Ground-state bootstrap of coupled anharmonic modes

On the whole of ℝ², with ħ = 1, H = ½(p_x² + p_y²) + V and
  V = x² + x⁴ + 0.5y⁴ − 0.5x²y − 0.1x²y².
Bound the ground energy E₀ on both sides.

Bounds, including derived ones, are rounded outwards (lower ones down, upper ones up). Widths, growth factors and percentages come from the printed numbers, and keep two significant digits.

The ground state is invariant under x → −x. The partial derivatives of V are
  V_x = 4x³ − 0.2xy² − xy + 2x
  V_y = −0.2x²y + 2y³ − 0.5x²
Stationarity, ⟨[H, O]⟩ = 0, gives
  O = xp_x: ⟨p_x²⟩ = 4⟨x⁴⟩ − 0.2⟨x²y²⟩ − ⟨x²y⟩ + 2⟨x²⟩
  O = yp_y: ⟨p_y²⟩ = −0.2⟨x²y²⟩ + 2⟨y⁴⟩ − 0.5⟨x²y⟩
  O = p_y: −0.2⟨x²y⟩ + 2⟨y³⟩ − 0.5⟨x²⟩ = 0
So E₀ = ⟨ε⟩, with ε = 3x⁴ − 0.3x²y² + 1.5y⁴ − 1.25x²y + 2x².

Every state has ⟨O†O⟩ ≥ 0, and the ground state also has ⟨O†[H, O]⟩ ≥ 0, as O cannot lower its energy. For O = ∂_x + W, with a polynomial W, these are ⟨P⟩ ≥ 0 and ⟨N⟩ ≥ 0, where
  P = xV_x + W² − W_x, N = ½V_xx − 2WV_x + 0.5|∇W|², and likewise in the other variables.

From below:
  O = ∂_x + 1.7x: P₁ = 4x⁴ − 0.2x²y² − x²y + 4.89x² − 1.7
  O = ∂_y + 0.1 + y − 0.5x² + 0.1y²: P₂ = 0.25x⁴ − 0.3x²y² + 2.01y⁴ − 1.5x²y + 0.2y³ − 0.1x² + 1.02y² − 0.99
  ε − 0.5P₁ − 0.5P₂ = 0.875x⁴ − 0.05x²y² + 0.495y⁴ − 0.1y³ − 0.395x² − 0.51y² + 1.345
This equals 1.11 + vᵀGv, where the positive pivots of G's Gaussian elimination show that it is a sum of squares:
  v = (y², x², y, 1), G = [0.495, −0.025, −0.05, −0.28; −0.025, 0.875, 0, −0.1975; −0.05, 0, 0.05, 0; −0.28, −0.1975, 0, 0.235], pivots ≈ 0.50, 0.87, 0.045, 0.0068
Hence E₀ ≥ 1.11.

From above:
  O = ∂_x + 2.5x: N₃ = −20x⁴ + x²y² + 5x²y − 4x² − 0.1y² − 0.5y + 4.125
  O = ∂_y + 2.1y: N₄ = 0.84x²y² − 8.4y⁴ + 2.1x²y − 0.1x² + 3y² + 2.205
  −ε − 0.23N₃ − 0.24N₄ + 0.02V_y = 1.6x⁴ − 0.1316x²y² + 0.516y⁴ − 0.408x²y + 0.04y³ − 1.066x² − 0.697y² + 0.115y − 1.47795
This equals −1.97 + vᵀGv:
  v = (y², x², y, 1), G = [0.516, −0.0658, 0.02, −0.365; −0.0658, 1.6, −0.204, −0.533; 0.02, −0.204, 0.033, 0.0575; −0.365, −0.533, 0.0575, 0.49205], pivots ≈ 0.52, 1.6, 0.0067, 0.022
Hence E₀ ≤ 1.97.

Give weight 1 to x and y and weight 2 to each momentum. Both conditions, for all O up to a total weight, and stationarity, for products of two such O, form a semidefinite program in the moments. Its least and greatest ⟨H⟩ bound E₀, and its duals are checked exactly. The width between the bounds is relative to the zero-point energy, E₀ − min V ≈ 1.44.

constraints | free moments | lower | upper | width | seconds
⟨V⟩ with position moments only | 8 | −0.0001 | none | — | 0.01
weight 2, without ⟨O†[H, O]⟩ ≥ 0 | 7 | 1.16 | none | — | 0.02
weight 2 (8 operators) | 10 | 1.16 | 1.94 | 0.54 | 0.02
weight 3 (16 operators) | 20 | 1.4399 | 1.472 | 0.022 | 0.04
weight 4 (30 operators) | 30 | 1.442530 | 1.44302 | 3.4×10⁻⁴ | 0.1
weight 5 (50 operators) | 48 | 1.44254312 | 1.44254377 | 4.5×10⁻⁷ | 0.4
weight 6 (80 operators) | 65 | 1.44254314 | 1.44254315 | 6.9×10⁻⁹ | 2

Trial states give E₀ ≤ 1.4442 (Hartree product) and E₀ ≤ 1.44254315 (44 oscillator states a variable). The bootstrap's upper bound passes the first at weight 4.

With constraints left out at weight 4, each bound's distance from the opposite end of the best interval, [1.44254314, 1.44254315], grows by the factor in brackets:

restriction | lower | upper
momenta appear in no product | 1.4356 (×530) | 1.91 (×980)
no product of two momenta | 1.442450 (×7.1) | 1.44306 (×1.1)
⟨O†O⟩ only without momenta | 1.23 (×16000) | 1.514 (×150)
⟨O†[H, O]⟩ ≥ 0 only to weight 3, stationarity kept | 1.4400 (×190) | 1.472 (×62)
no O of weight 4 acts on x | 1.44178 (×58) | 1.455 (×26)

The same constraints bound other means. The further columns are uncertified.

mean of | certified at weight 4 | a loose optimum at weight 2, without ⟨O†[H, O]⟩ ≥ 0 | Hartree product state
y | [0.06374, 0.06445] | 0.048 | 0.063
x² | [0.23716, 0.23738] | 0.2885 | 0.24
y² | [0.3680, 0.3693] | 0.51 | 0.37
x²y² | [0.08873, 0.08926] | 0.15 | 0.087
x⁴ | [0.15753, 0.15771] | 0.08323 | 0.16
p_x² | [1.06553, 1.06586] | 0.87 | 1.07

The loose optimum has ⟨x⁴⟩/⟨x²⟩² = 1.00, as if |x| took a single value, while the true ratio is in [2.795, 2.804]. The variance of x is at least 0.237, so the dipole sum rule makes its polarizability at least 4 × 0.237² ≥ 0.224. A Gaussian with variances 0.23 and 0.35, centred at (0, 0.06), gives E₀ ≤ 1.4619, above the best upper bound by 1.3% of the zero-point energy.